Choosing operators to bound an observable: one C–O σ bond and two lone pairs of the molecule CH₅NO₂ (SMILES NCOO) with its C–O3 bond stretched to 2.00 Å

The molecule CH₅NO₂ (SMILES NCOO, with its heavy atoms numbered from the left), with its C–O3 bond stretched from 1.42 to 2.00 Å. We keep 6 electrons in 4 atom-centred combinations of RHF/6-31G orbitals, and freeze the other 28. They are 1 = s(O3), 2 = sp(N), 3 = p(C→O3), 4 = sp(O3→C).

Let a_p and b_p remove an up and a down electron from orbital p, and E_pq = a_p†a_q + b_p†b_q. Then H = Σ h_pq E_pq + ½ Σ (pq|rs) (E_pq E_rs − δ_qr E_ps) is defined by these rounded integrals, with h_pq = h_qp and (pq|rs) = (qp|rs) = (rs|pq). Any others are set to zero. That can drop small repulsion integrals. With that and the rounding, this H is only a model of the active space. Energies are in millihartree.
h11 = −3290, h22 = −1937, h33 = −1896, h44 = −2907, h13 = −99, h14 = −266, h23 = 96, h24 = 9, h34 = −155
(11|11) = 867, (11|22) = 159, (11|33) = 281, (11|44) = 709, (22|22) = 755, (22|33) = 302, (22|44) = 183, (33|33) = 648, (33|44) = 352, (44|44) = 850
(13|13) = 3, (14|14) = 97, (23|23) = 3, (34|34) = 9
(11|12) = −3, (11|13) = 14, (11|14) = −45, (11|23) = 6, (11|24) = −6, (11|34) = −13, (22|13) = −7, (22|14) = 12, (22|24) = −7, (22|34) = −7, (33|13) = −18, (33|14) = 40, (33|23) = 16, (33|24) = −3, (44|12) = −3, (44|13) = 6, (44|14) = 73, (44|23) = 9, (44|24) = −8
(13|14) = −9, (14|34) = 8

E₀ is the lowest energy of this finite-basis H for 6 electrons with total spin 0. ⟨H⟩ is linear in the moments γ_pq = ⟨E_pq⟩ and Γ(pq|rs) = ⟨E_pq E_rs⟩ − δ_qr γ_ps, the spin-free one- and two-electron reduced density matrices (RDMs). As H is real, we can take the state to be real, with γ_pq = γ_qp and Γ(pq|rs) = Γ(rs|pq) = Γ(qp|sr). Minimizing ⟨H⟩ over all values of the moments that meet a chosen set of necessary conditions is a semidefinite program, and gives a lower bound (the variational 2-RDM method, or bootstrap).

Our operators are the excitations E_pq, the triplet excitations M_pq = √6 b_p†a_q, the singlet pairs S_pq = b_q a_p + b_p a_q, the triplet pairs T_pq = √6 a_q a_p, the hole pairs S† and T†, and c_p = √2 a_p and c†. The square roots only clear fractions. Averaging a state over all directions of its spin leaves γ and Γ unchanged, so we always do so, for trial states too. Then γ and Γ determine the averages of our operators' products. Normal ordering gives
⟨E_pq†E_rs⟩ = δ_pr γ_qs + Γ(qp|rs)
⟨M_pq†M_rs⟩ = 3δ_pr γ_qs − Γ(qp|rs) − 2Γ(qs|rp)
⟨S_pq†S_rs⟩ = Γ(pr|qs) + Γ(ps|qr)
⟨T_pq†T_rs⟩ = Γ(pr|qs) − Γ(ps|qr)
For holes, add 2δ_pq w_rs + 2δ_rs w_pq − δ_ps w_rq − δ_rq w_ps to each Γ(pq|rs), where w = δ − γ.

The N-representability conditions that we impose are:
- Sum rules, two for the number of electrons and one for the total spin: Σ γ_pp = 6, Σ_r Γ(pq|rr) = 5γ_pq and Σ_r Γ(pr|rq) = −γ_pq.
- Box bounds: 0 ≤ γ_pp ≤ 2, 0 ≤ Γ(pp|qq) ≤ 4, and any other γ is within ±1 and Γ within ±2.
- ⟨A†A⟩ ≥ 0 for each single operator A above.
- The square O†O has ⟨O†O⟩ ≥ 0 for every real combination O of the operators in a chosen basis, so that their moment matrix ⟨A†B⟩ is positive semidefinite. It has a block for each type of operator, and the constant 1 counts as type E. Complete blocks give the P (S, T), Q (S†, T†) and G (E, M) conditions. With only two holes, Q alone would already be exact.

This H is small enough to diagonalize, so we do that first. To make a trial state, we take the main kets of the exact lowest state, and optimize and round their amplitudes. This trial state, which we don't normalize, gives an upper bound. In its kets, pq creates the singlet pair a_p†b_q† + a_q†b_p†, and pp creates a_p†b_p†.
ψ = 100|11 22 44⟩ + 77|11 22 34⟩ − 37|11 23 44⟩ + 25|11 24 33⟩ + 24|11 22 33⟩ + 7|11 33 44⟩ − 4|13 22 44⟩ − 3|14 22 33⟩ − 2|22 33 44⟩
Its energy is U ≈ −10157.276, and its correlation energy, counted from the determinant of its most occupied natural orbitals, is 25. The orbitals hold 2.00, 1.85, 0.69 and 1.46 electrons. By the gap we mean U minus the lower bound, and by a gain or loss a rise or fall of the lower bound. We also solve with complete blocks beforehand, and use that bound and E₀ to judge our progress and decide when to stop.

We want to bound X = γ13 in the lowest state with this number and spin. It is the bond order between orbitals 1 and 3, and is −0.0121 in ψ. That lowest state has ⟨H⟩ ≤ U, so we add that to the conditions, and find the least and the greatest X that they allow. We start from an empty basis, and add 17 operators by a greedy search for the energy's bound. That gives this basis:
Block E: all but E21, E22 and E24
Block S†: S11†, S34†, S44†

We first find the interval that complete blocks allow, so that we can stop if ours gets nearly as narrow. At each step we look for single operators or groups of up to three that would rule out the solution at either end, and shortlist them by cheap estimates that use ψ. We try each candidate by solving for both ends again, and keep the one that narrows the interval most per operator. Those that we show or work through are picked afterwards: the winner, the best for each end and for the energy, and a sample that favours the better ones. We give each with the lowest eigenvalue that its block would have at each end's solution, and with what it would gain for the energy's own lower bound. The ends are rounded outwards, and their rises and falls follow from the rounded ends. Choices are made before rounding, and ties or very near ties are broken arbitrarily. Gains, losses and computed bounds follow from the rounded gaps, so a very small gain or loss shows as zero. Moments, matrix entries, weights and other diagnostics are each rounded from unrounded values, so they can disagree in the last digits, or show as zero when small. Numbers are computed in floating point unless they are called proved. Proved bounds are also rounded outwards, and the proof rounds U up. By the minimizer we mean the optimal moments, taken near their analytic centre if they aren't unique.

Step 1. Now −0.148 ≤ X ≤ 0.139, and the gap is 11.98. We try 15 candidates, and show 7.
The solution with the least X has Γ(14|43) = 0.17 (−0.01 in ψ; coefficient 16 in ⟨H⟩, counting every term with this moment), Γ(14|42) = −0.06 (0.00 in ψ; coefficient 0 in ⟨H⟩), γ44 = 1.43 (1.46 in ψ), Γ(14|41) = −1.40, Γ(24|42) = −1.23, Γ(24|43) = 0.62 and Γ(34|43) = 0.31. For O = E24 + 0.9 E14 − 0.4 E34,
⟨O†O⟩ = [γ44 + Γ(24|42)] + 0.81[γ44 + Γ(14|41)] + 0.16[γ44 + Γ(34|43)] + 1.8Γ(14|42) − 0.8Γ(24|43) − 0.72Γ(14|43) = 0.20 + 0.02 + 0.28 − 0.11 − 0.50 − 0.12 = −0.23, against 0.016 in ψ.
add | eigenvalue at the least X | at the greatest | rise of the least X | fall of the greatest | gain for the energy
E24 | −0.17 | −0.074 | 0.040 | 0.043 | 6.09
M22, M33, M43 | −0.087 | −0.10 | 0.019 | 0.027 | 3.48
M33, M34, M43 | −0.20 | −0.18 | 0.040 | 0.035 | 5.61
S14† | −0.0040 | −0.034 | 0.003 | 0.023 | 1.24
S23† | −0.083 | −0.031 | 0.000 | 0.000 | 0.06
S24† | −0.15 | −0.066 | 0.027 | 0.021 | 4.12
S33† | −0.14 | −0.11 | 0.027 | 0.018 | 3.52
We keep E24, which moves an electron from sp(O3→C) to sp(N).

Step 2. Now −0.108 ≤ X ≤ 0.096, and the gap is 5.89. We try 13 candidates, and show 7.
The solution with the greatest X has Γ(23|32) = −0.37 (−0.44 in ψ; coefficient 3 in ⟨H⟩). For A = M23, B = M33 and C = M32,
⟨A†A⟩ = 3γ33 − 2Γ(22|33) − Γ(23|32) = 0.119
⟨A†B⟩ = −3Γ(23|33) = 0.487, ⟨B†B⟩ = 3γ33 − 3Γ(33|33) = 1.73
⟨A†C⟩ = −3Γ(23|23) = −0.13, ⟨B†C⟩ = 3γ23 − 3Γ(23|33) = −0.96, ⟨C†C⟩ = 3γ22 − 2Γ(22|33) − Γ(23|32) = 3.50
So O = A − 0.3B − 0.05C has ⟨O†O⟩ = −0.025, against 0.0047 in ψ.
add | at the least | at the greatest | rise | fall | energy
M23, M32, M33 | −0.018 | −0.023 | 0.009 | 0.008 | 1.07
M23, M33, M43 | −0.025 | −0.038 | 0.006 | 0.007 | 0.75
M34, M43, M44 | −0.10 | −0.090 | 0.020 | 0.017 | 1.95
S33, S34, S44 | −0.069 | −0.063 | 0.014 | 0.009 | 1.44
S22† | −0.031 | −0.031 | 0.025 | 0.026 | 2.63
S23† | −0.018 | −0.010 | 0.004 | 0.000 | 0.17
S33† | −0.10 | −0.078 | 0.029 | 0.022 | 2.55
We keep S22†, which puts a singlet pair into sp(N).

Step 3. Now −0.083 ≤ X ≤ 0.070, and the gap is 3.26. We try 12 candidates, and show 6.
The solution with the least X has Γ(34|34) = 0.11 (0.18 in ψ; coefficient 9 in ⟨H⟩) and γ33 = 0.729 (0.695 in ψ). For A = S34†, B = S44† and C = S33†,
⟨A†A⟩ = 2 − γ33 − γ44 + Γ(33|44) + Γ(34|43) = 0.96
⟨A†B⟩ = −2γ34 + 2Γ(34|44) = −0.32, ⟨B†B⟩ = 4 − 4γ44 + 2Γ(44|44) = 0.11
⟨A†C⟩ = −2γ34 + 2Γ(33|34) = −1.15, ⟨B†C⟩ = 2Γ(34|34) = 0.22, ⟨C†C⟩ = 4 − 4γ33 + 2Γ(33|33) = 1.34
So O = A + 0.9B + 0.7C has ⟨O†O⟩ = −0.20, against 0.032 in ψ.
add | at the least | at the greatest | rise | fall | energy
E21 | −0.021 | −0.0045 | 0.002 | 0.002 | 0.17
M13, M33 | 0.0019 | −0.014 | 0.000 | 0.006 | 0.14
M33, M34, M43 | −0.076 | −0.079 | 0.013 | 0.015 | 1.02
M34, M44 | −0.0058 | −0.0074 | 0.001 | 0.002 | 0.10
S13† | −0.022 | −0.019 | 0.006 | 0.006 | 0.49
S33† | −0.093 | −0.086 | 0.035 | 0.034 | 2.25
We keep S33†, which puts a singlet pair into p(C→O3).

Step 4. Now −0.0474 ≤ X ≤ 0.0354, and the gap is 1.007. We try 13 candidates, and show 8.
The solution with the greatest X has γ12 = 0.011 (−0.006 in ψ; coefficient 0 in ⟨H⟩) and Γ(22|22) = 1.680 (1.696 in ψ). For A = S12† and B = S22†,
⟨A†A⟩ = 2 − γ11 − γ22 + Γ(11|22) + Γ(12|21) = 0.003
⟨A†B⟩ = −2γ12 + 2Γ(12|22) = −0.019, ⟨B†B⟩ = 4 − 4γ22 + 2Γ(22|22) = 0.007
So O = A + 0.9B has ⟨O†O⟩ = −0.026, against 0.0060 in ψ.
add | at the least | at the greatest | rise | fall | energy
M13, M23, M24 | −0.011 | −0.019 | 0.0013 | 0.0037 | 0.134
S12† | −0.016 | −0.024 | 0.0060 | 0.0125 | 0.378
S13† | −0.0086 | −0.0048 | 0.0037 | 0.0020 | 0.144
S23† | −0.011 | −0.012 | 0.0070 | 0.0072 | 0.299
T12†, T23† | −0.0040 | −0.0093 | 0.0010 | 0.0045 | 0.129
T12†, T23†, T34† | −0.0076 | −0.010 | 0.0013 | 0.0045 | 0.130
T12†, T34† | −0.0068 | −0.0051 | 0.0009 | 0.0004 | 0.029
T14†, T34† | −0.0040 | −0.0093 | 0.0010 | 0.0045 | 0.129
We keep S12†, which puts a singlet pair into s(O3) and sp(N).

Step 5. Now −0.0414 ≤ X ≤ 0.0229, and the gap is 0.629. We try 12 candidates, and show 7.
The solution with the least X has Γ(14|43) = 0.027 (−0.005 in ψ; coefficient 16 in ⟨H⟩) and γ13 = −0.041 (−0.012 in ψ; coefficient −198 in ⟨H⟩). For A = S14†, B = S34† and C = S33†,
⟨A†A⟩ = 2 − γ11 − γ44 + Γ(11|44) + Γ(14|41) = 0
⟨A†B⟩ = −γ13 + Γ(13|44) + Γ(14|43) = −0.0280, ⟨B†B⟩ = 2 − γ33 − γ44 + Γ(33|44) + Γ(34|43) = 0.905
⟨A†C⟩ = 2Γ(13|43) = 0.045, ⟨B†C⟩ = −2γ34 + 2Γ(33|34) = −1.151, ⟨C†C⟩ = 4 − 4γ33 + 2Γ(33|33) = 1.464
So O = A − 0.7B − 0.6C has ⟨O†O⟩ = −0.011, against 0.0014 in ψ.
add | at the least | at the greatest | rise | fall | energy
E21 | −0.0012 | −0.0024 | 0.0015 | 0.0021 | 0.034
M13, M33 | 0.0017 | −0.0026 | 0.0000 | 0.0006 | 0.007
M23, M33, M42 | −0.0059 | −0.0041 | 0.0028 | 0.0013 | 0.077
S13† | −0.0056 | −0.0047 | 0.0033 | 0.0066 | 0.193
S14† | −0.0064 | −0.0054 | 0.0041 | 0.0102 | 0.246
S23† | −0.0076 | −0.010 | 0.0069 | 0.0053 | 0.215
S24† | −0.0050 | −0.0044 | 0.0018 | 0.0012 | 0.059
We keep S14†, which puts a singlet pair into s(O3) and sp(O3→C).

Step 6. Now −0.0373 ≤ X ≤ 0.0127, and the gap is 0.383. We try 10 candidates, and show 6.
The solution with the greatest X has γ44 = 1.469 (1.462 in ψ) and Γ(24|34) = 0.073 (0.067 in ψ; coefficient 0 in ⟨H⟩). For A = S44† and B = S23†,
⟨A†A⟩ = 4 − 4γ44 + 2Γ(44|44) = 0.086
⟨A†B⟩ = 2Γ(24|34) = 0.146, ⟨B†B⟩ = 2 − γ22 − γ33 + Γ(22|33) + Γ(23|32) = 0.220
So O = A − 0.6B has ⟨O†O⟩ = −0.010, against 0.0005 in ψ.
add | at the least | at the greatest | rise | fall | energy
E21 | −0.0017 | −0.0028 | 0.0017 | 0.0023 | 0.051
M23, M33, M43 | −0.0073 | −0.011 | 0.0016 | 0.0030 | 0.066
S13† | −0.0016 | −0.0018 | 0.0022 | 0.0034 | 0.075
S23† | −0.0080 | −0.012 | 0.0097 | 0.0117 | 0.255
S24† | −0.0038 | −0.0066 | 0.0016 | 0.0028 | 0.058
T13†, T34† | −0.0012 | −0.0024 | 0.0008 | 0.0015 | 0.029
We keep S23†, which puts a singlet pair into sp(N) and p(C→O3).

Step 7. Now −0.0276 ≤ X ≤ 0.0010, and the gap is 0.128. We try 8 candidates, and show 4.
The solution with the greatest X has γ13 = 0.001 (−0.012 in ψ; coefficient −198 in ⟨H⟩) and Γ(12|33) = 0.007 (0.000 in ψ; coefficient 0 in ⟨H⟩). For A = S13†, B = S23† and C = S33†,
⟨A†A⟩ = 2 − γ11 − γ33 + Γ(11|33) + Γ(13|31) = 0.0012
⟨A†B⟩ = −γ12 + Γ(12|33) + Γ(13|32) = 0.0157, ⟨B†B⟩ = 2 − γ22 − γ33 + Γ(22|33) + Γ(23|32) = 0.2095
⟨A†C⟩ = −2γ13 + 2Γ(13|33) = 0.0385, ⟨B†C⟩ = −2γ23 + 2Γ(23|33) = 0.5620, ⟨C†C⟩ = 4 − 4γ33 + 2Γ(33|33) = 1.510
So O = A − 0.9B + 0.3C has ⟨O†O⟩ = −0.0018, against 0.00007 in ψ.
add | at the least | at the greatest | rise | fall | energy
S13† | −0.0015 | −0.0017 | 0.0047 | 0.0048 | 0.071
S24† | −0.0024 | −0.0025 | 0.0038 | 0.0038 | 0.059
T12†, T13† | −0.00073 | −0.00057 | 0.0014 | 0.0010 | 0.020
T14†, T24† | −0.0017 | −0.0019 | 0.0013 | 0.0015 | 0.024
We keep S13†, which puts a singlet pair into s(O3) and p(C→O3).

Step 8. Now −0.0229 ≤ X ≤ −0.0038, and the gap is 0.057. We try 7 candidates, and show 6.
The solution with the greatest X has Γ(11|23) = −0.893 (−0.887 in ψ; coefficient 12 in ⟨H⟩) and Γ(12|31) = 0.4466 (0.4437 in ψ; coefficient 0 in ⟨H⟩). For A = T12† and B = T13†,
⟨A†A⟩ = 6 − 3γ11 − 3γ22 + Γ(11|22) − Γ(12|21) = 0
⟨A†B⟩ = −3γ23 + Γ(11|23) − Γ(12|31) = −0.00034, ⟨B†B⟩ = 6 − 3γ11 − 3γ33 + Γ(11|33) − Γ(13|31) = 0
So O = A + B has ⟨O†O⟩ = −0.00068, against 0 in ψ.
add | at the least | at the greatest | rise | fall | energy
E21 | −0.00036 | −0.00033 | 0.0009 | 0.0010 | 0.011
S24† | −0.0016 | −0.0015 | 0.0009 | 0.0010 | 0.011
T12†, T13† | −0.00034 | −0.00034 | 0.0006 | 0.0007 | 0.007
T12†, T34† | −0.0014 | −0.0016 | 0.0003 | 0.0004 | 0.005
T14†, T24† | −0.00029 | −0.00034 | 0.0003 | 0.0004 | 0.004
T24†, T34† | −0.00034 | −0.00034 | 0.0006 | 0.0007 | 0.007
We keep E21, which moves an electron from s(O3) to sp(N).

We have added 8 operators. We stop here, because little is left to gain in this way. A greedy search for the energy's bound, in which we allow larger groups, would have added the same ones.
basis | least X | greatest X | energy's gap
chosen for X | −0.0220 | −0.0048 | 0.046
complete | −0.0220 | −0.0048 | 0.046

For a proof, we bound H + fX from below with our basis, where 1/|f| is about the multiplier of the energy condition at each end. The certificates, rounded to rational numbers and verified in exact arithmetic, prove that in every state with this number and spin:
⟨H⟩ + 11X ≥ −10157.5169, so ⟨H⟩ ≤ −10157.2758 gives X ≥ −0.0220.
⟨H⟩ − 11X ≥ −10157.2224, so ⟨H⟩ ≤ −10157.2758 gives X ≤ −0.0048.
So we have proved −0.0220 ≤ X ≤ −0.0048 in the lowest state of this H with this number and spin. The exact state from our earlier diagonalization has X ≈ −0.0134.